Building the Kantorovich potential of four electrons on 8 sites of a square lattice

A finite lattice model has four electrons, at most two per site. The sites are A (1,0), B (2,0), C (1,1), D (2,1), E (3,1), F (0,2), G (1,2), H (2,2):

    A B
    C D E
  F G H

The screened pair energy 200 exp(−r/3)/r is rounded to w = 143, 88, 51, 42, 28, 22 at squared distances r² = 1, 2, 4, 5, 8, 10. A pair on one site has w = 430. The mean occupations are ρ = A 0.5, B 0.3, C 0.2, D 0.4, E 0.7, F 0.6, G 0.7, H 0.6. A plan is a mixture of configurations (lists of occupied sites) with these means, and V is the least mean repulsion of any plan. No quantum state with these occupations has less.

The pair energies are
    A   B   C   D   E   F   G   H
A 430 143 143  88  42  42  51  42
B     430  88 143  88  28  42  51
C         430 143  51  88 143  88
D             430 143  42  88 143
E                 430  22  42  88
F                     430 143  51
G                         430 143
H                             430

Given any potential u on the sites, call a configuration's repulsion minus its sum of u its net energy. If c is the lowest of the 266 net energies, averaging gives V ≥ c + Σ u_i ρ_i. Start from the Fermi–Amaldi potential, 3/4 of Σ_j w_ij ρ_j, rounded: u = A 328, B 310, C 362, D 420, E 383, F 351, G 453, H 421. The lowest is AEFH, with c = 287 − 328 − 383 − 351 − 421 = −1196, so V ≥ −1196 + 1545.8 = 349.8.

If every lowest configuration has at most k electrons in a set S, but ρ(S) > k, raising u on S by δ gains δ(ρ(S) − k), until a fuller configuration ties. Each step scans many sets for an S with a large gain. It lists the configurations that are lowest, then one that ties with them soonest and its present net energy.
1. S = BCD has ρ = 0.9 but gets none from AEFH. BEFH has 1 there, at 328 − 310 − 383 − 351 − 421 = −1137, so δ = 59. Now u = (328, 369, 421, 479, 383, 351, 453, 421), c = −1196, V ≥ 402.9.
2. S = ABCDFGH has ρ = 3.3 but gets 3 from AEFH, BEFH. ADFH has 4 there, at 408 − 328 − 479 − 351 − 421 = −1171, so δ = 25. Now u = (353, 394, 446, 504, 383, 376, 478, 446), c = −1271, V ≥ 410.4.
3. S = GH has ρ = 1.3 but gets 1 from ADFH, AEFH, BEFH. AEGH has 2 there, at 408 − 353 − 383 − 478 − 446 = −1252, so δ = 19. Now u = (353, 394, 446, 504, 383, 376, 497, 465), c = −1290, V ≥ 416.1.
4. S = CDEFG has ρ = 2.6 but gets 2 from ADFH, AEFH, AEGH, BEFH. BDFG has 3 there, at 486 − 394 − 504 − 376 − 497 = −1285, so δ = 5. Now u = (353, 394, 451, 509, 388, 381, 502, 465), c = −1300, V ≥ 419.1.
5. S = C has ρ = 0.2 but gets none from ADFH, AEFH, AEGH, BDFG, BEFG, BEFH, DEFG. BCFH has 1 there, at 394 − 394 − 451 − 381 − 465 = −1297, so δ = 3. Now u = (353, 394, 454, 509, 388, 381, 502, 465), c = −1300, V ≥ 419.7.
6. S = ABCDE has ρ = 2.1 but gets 2 from ADFH, AEFH, AEGH, BCFH, BDFG, BEFG, BEFH, CEFH, DEFG. ADEG has 3 there, at 454 − 353 − 509 − 388 − 502 = −1298, so δ = 2. Now u = (355, 396, 456, 511, 390, 381, 502, 465), c = −1304, V ≥ 419.9.

The lowest configurations can now be mixed into ρ, and such a plan attains the bound:
probability | configuration | repulsion | sum of u
0.3 | AEGH | 42 + 51 + 42 + 42 + 88 + 143 = 408 | 1712
0.2 | BCFH | 88 + 28 + 51 + 88 + 88 + 51 = 394 | 1698
0.2 | DEFG | 143 + 42 + 88 + 22 + 42 + 143 = 480 | 1784
0.1 | ADEG | 88 + 42 + 51 + 143 + 88 + 42 = 454 | 1758
0.1 | ADFH | 88 + 42 + 42 + 42 + 143 + 51 = 408 | 1712
0.1 | BEFG | 88 + 28 + 42 + 22 + 42 + 143 = 365 | 1669
Hence V = 0.3·408 + 0.2·394 + 0.2·480 + 0.1·454 + 0.1·408 + 0.1·365 = 419.9, which is 610.82 below the mean field, ½Σ_ij w_ij ρ_i ρ_j = 1030.72. Relative to that 610.82, the gap was 11% initially, 2.8% after step 1, 0.62% after step 3 and 0.033% after step 5.